Free energy of the Ising ferromagnet on the triangle-centred kagome lattice with two types of bond

The infinite triangle-centred kagome lattice has sites A to E in each cell (x,y). With a bare letter meaning cell 0, the bonds of type 1 are the translates of A–B, A–C(−1,0), A–E(0,−1), B–C, B–C(−1,0), B–E, B–E(0,−1), C–E and C–E(1,−1); those of type 2 are the translates of B–D, C–D and D–E. Each site has a spin + or −, and δᵢⱼ is 1 for equal spins and 0 otherwise. The Boltzmann weight has a factor (5/4)^δᵢⱼ for each bond of type 1 and 6^δᵢⱼ for each bond of type 2. Up to a shift of the energy's zero, that is H = −ΣJσᵢσⱼ with βJ₁ = 0.112 and βJ₂ = 0.896. Z sums these weights on a box of N sites with free boundaries. Bound p = lim (ln Z)/N, which is −βf per site.

Bounds are rounded outwards (lower ones down, upper ones up). Gaps and percentages come from the printed numbers.

Give the states +, − independent probabilities (4/11, 7/11) on A; (1/13, 12/13) on B, C and E; (1/76, 75/76) on D. By Gibbs–Bogoliubov, p is at least any state's entropy plus its mean log weight, here 0.3078 + 1.3988 ln(5/4) + 0.5472 ln 6, so p ≥ 1.6003.

Order the sites by y, then x, then letter, and write the weight as a product of one factor W per site, which depends on that site and on a few earlier ones, its shield. Summing over the last site turns its W into a number R(shield), and so on backwards, so each site multiplies Z by between min R and max R. Moving a positive factor from some sites in one W to their translates in another leaves p unchanged, and can make R more even. Each site is numbered 0, and its shield 1, 2, … is the first k of its list, but always includes those before the semicolon, with which it interacts.
A: C(−1,0), E(0,−1); E(1,−1), E(−1,0), E(2,−1), E(−2,0), E(3,−1), E(−3,0), E(4,−1), E(−4,0)
B: A, C(−1,0), E(0,−1); E(1,−1), E(−1,0), E(2,−1), E(−2,0), E(3,−1), E(−3,0), E(4,−1)
C: B, E(1,−1); E(2,−1), E(−1,0), E(3,−1), E(−2,0), E(4,−1), E(−3,0), E(5,−1), E(−4,0)
D: C, B; E(−1,0), E(2,−1), E(−2,0), E(1,−1), E(3,−1), E(−3,0), E(4,−1), E(−4,0)
E: D, C, B; E(−1,0), E(2,−1), E(−2,0), E(1,−1), E(3,−1), E(−3,0), E(4,−1)
Shield states are listed up to reversing all spins.

With nothing moved, only the sites that interact with site 0 matter.
A: W = (5/4)^(δ₀₁ + δ₀₂), so R(++) = 25/16 + 1 = 41/16, R(+−) = 2×5/4 = 5/2.
B: W = (5/4)^(δ₀₁ + δ₀₂ + δ₀₃), so R(+++) = 125/64 + 1 = 189/64, R(++−) = R(+−+) = R(+−−) = 25/16 + 5/4 = 45/16.
C: W = (5/4)^(δ₀₁ + δ₀₂), so R(++) = 25/16 + 1 = 41/16, R(+−) = 2×5/4 = 5/2.
D: W = 6^(δ₀₁ + δ₀₂), so R(++) = 36 + 1 = 37, R(+−) = 2×6 = 12.
E: W = (5/4)^(δ₀₂ + δ₀₃) · 6^δ₀₁, so R(+++) = 75/8 + 1 = 83/8, R(++−) = R(+−+) = 15/2 + 5/4 = 35/4, R(+−−) = 6 + 25/16 = 121/16.
Hence 5/2 × 45/16 × 5/2 × 12 × 121/16 ≤ e^(5p) ≤ 41/16 × 189/64 × 41/16 × 37 × 83/8, and 1.474 ≤ p ≤ 1.784.

At k = 2, move factors from 1,2 of A to 0,2 of C; 1,2 of B to 0,1 of A; 1,3 of B to 0,2 of A; 1,2 of D to 0,1 of C; 2,3 of E to 0,1 of C; 1,2 of E to 0,1 of D and 1,3 of E to 0,2 of D.
A: W = (5/4)^(δ₀₁ + δ₀₂) · (32/33)^δ₁₂ · (40/39)^(δ₀₁ + δ₀₂), so R(++) = 1.594 + 0.970 = 2.564, R(+−) = 2×1.282 = 2.564.
B: W = (5/4)^(δ₀₁ + δ₀₂ + δ₀₃) · (39/40)^(δ₁₂ + δ₁₃), so R(+++) = 1.8567 + 0.9506 ≈ 2.807, R(++−) = R(+−+) = 1.523 + 1.219 = 2.742, R(+−−) = 1.250 + 1.563 = 2.813.
C: W = (5/4)^(δ₀₁ + δ₀₂) · (33/32)^δ₀₂ · (18/5)^δ₀₁ · (78/77)^δ₀₁, so R(++) = 5.876 + 1 = 6.876, R(+−) = 4.5584 + 1.2891 ≈ 5.848.
D: W = 6^(δ₀₁ + δ₀₂) · (5/18)^δ₁₂ · (34/29)^(δ₀₁ + δ₀₂), so R(++) = 13.746 + 0.278 ≈ 14.02, R(+−) = 2×7.034 ≈ 14.07.
E: W = (5/4)^(δ₀₂ + δ₀₃) · 6^δ₀₁ · (77/78)^δ₂₃ · (29/34)^(δ₁₂ + δ₁₃), so R(+++) = 6.733 + 0.718 = 7.451, R(++−) = R(+−+) = 6.397 + 1.066 = 7.463, R(+−−) = 5.9231 + 1.5425 ≈ 7.466.
Hence, rounding outwards, 2.563 × 2.742 × 5.847 × 14.02 × 7.451 ≤ e^(5p) ≤ 2.565 × 2.813 × 6.877 × 14.07 × 7.466, and 1.672 ≤ p ≤ 1.712.

At k = 4, move factors from 1,2 of A to 0,2 of C; 1,2 of B to 0,1 of A; 1,3 of B to 0,2 of A; 1,4 of B to 0,3 of A; 1,2 of C to 0,4 of B; 1,2 of D to 0,1 of C; 2,3 of E to 0,1 of C; 1,2 of E to 0,1 of D and 1,3 of E to 0,2 of D.
A: W = (5/4)^(δ₀₁ + δ₀₂) · (35/36)^δ₁₂ · (42/41)^(δ₀₁ + δ₀₂) · (56/55)^δ₀₃, so R(++++) = R(+++−) = 1.6231 + 0.9722 = 2.5953, R(++−+) = R(++−−) = 1.5941 + 0.9899 = 2.5840, and otherwise R = 2.5843.
B: W = (5/4)^(δ₀₁ + δ₀₂ + δ₀₃) · (41/42)^(δ₁₂ + δ₁₃) · (55/56)^δ₁₄ · (27/23)^δ₀₄, so R(++++) = 2.1459 + 0.9359 = 3.0818, R(+++−) = 1.8612 + 1.1187 = 2.9799, R(++−+) = R(+−++) = 1.7586 + 1.1984 = 2.9570, R(++−−) = R(+−+−) = 1.5253 + 1.4325 = 2.9578, R(+−−+) = 1.4412 + 1.5346 = 2.9758, R(+−−−) = 1.2500 + 1.8342 = 3.0842.
C: W = (5/4)^(δ₀₁ + δ₀₂) · (36/35)^δ₀₂ · (23/27)^δ₁₂ · (43/12)^δ₀₁ · (81/80)^δ₀₁, so R(+−++) = R(+−+−) = R(+−−+) = R(+−−−) = 4.5352 + 1.2857 = 5.8209, and otherwise R = 5.8189.
D: W = 6^(δ₀₁ + δ₀₂) · (12/43)^δ₁₂ · (41/35)^(δ₀₁ + δ₀₂), so R(+−++) = R(+−+−) = R(+−−+) = R(+−−−) = 2×7.0286 ≈ 14.057, and otherwise R = 14.065.
E: W = (5/4)^(δ₀₂ + δ₀₃) · 6^δ₀₁ · (80/81)^δ₂₃ · (35/41)^(δ₁₂ + δ₁₃), so R(++++) = R(+++−) = 6.74753 + 0.71974 ≈ 7.4673, R(+−−+) = R(+−−−) = 5.9259 + 1.5432 = 7.4691, and otherwise R = 7.4695.
Hence, rounding outwards, 2.5840 × 2.9570 × 5.8189 × 14.057 × 7.4672 ≤ e^(5p) ≤ 2.5954 × 3.0843 × 5.8209 × 14.066 × 7.4696, and 1.6896 ≤ p ≤ 1.6993.

Next, arbitrary moved factors are optimized for each side separately, the lower one by a local search. The upper bound is then the Markov entropy decomposition, which replaces the entropy per site by that of a site given its shield. Gaps are relative to Δ = p − 1.4315, the gain over uniformly random states, which is 0.261 at the midpoint of the best bounds.
k | shield states | p ≥ | p ≤ | gap/Δ | time
2 | 14 | 1.678 | 1.710 | 12% | 0.2 s
3 | 20 | 1.678 | 1.710 | 12% | 0.2 s
4 | 40 | 1.6909 | 1.6951 | 1.6% | 0.2 s
5 | 80 | 1.6914 | 1.6945 | 1.2% | 0.3 s
6 | 160 | 1.69275 | 1.69325 | 0.19% | 0.3 s
7 | 320 | 1.69283 | 1.69314 | 0.12% | 0.7 s
8 | 640 | 1.692968 | 1.693007 | 0.015% | 3 s
9 | 1,280 | 1.692971 | 1.693003 | 0.012% | 15 s
10 | 2,560 | 1.6929852 | 1.6929892 | 0.0015% | 10 s

The Bethe approximation, 1.6568, lies 14% of Δ below the best lower bound. At k = 7, the upper bound is 1.784 with nothing moved, no better with one-site factors, 1.69319 with pairs, no better with triples and 1.69314 with four-site factors, as with all factors.

The local distribution that attains the k = 10 upper bound has, uncertified, ⟨δᵢⱼ⟩ = 0.654 on type 1 and ⟨δᵢⱼ⟩ = 0.894 on type 2, against 0.777 and 0.912 in the product state. With the weight 6^(δᵢⱼ) changed to w^(δᵢⱼ), the bounds on p are these.
w | product state ≥ | k = 7 ≥ | k = 7 ≤
5/2 | 1.171 | 1.255530 | 1.255570
4 | 1.383 | 1.48138 | 1.48154
5 | 1.500 | 1.59621 | 1.59644
6 | 1.600 | 1.69283 | 1.69314
8 | 1.761 | 1.84943 | 1.84986
10 | 1.889 | 1.97369 | 1.97422
20 | 2.293 | 2.37030 | 2.37112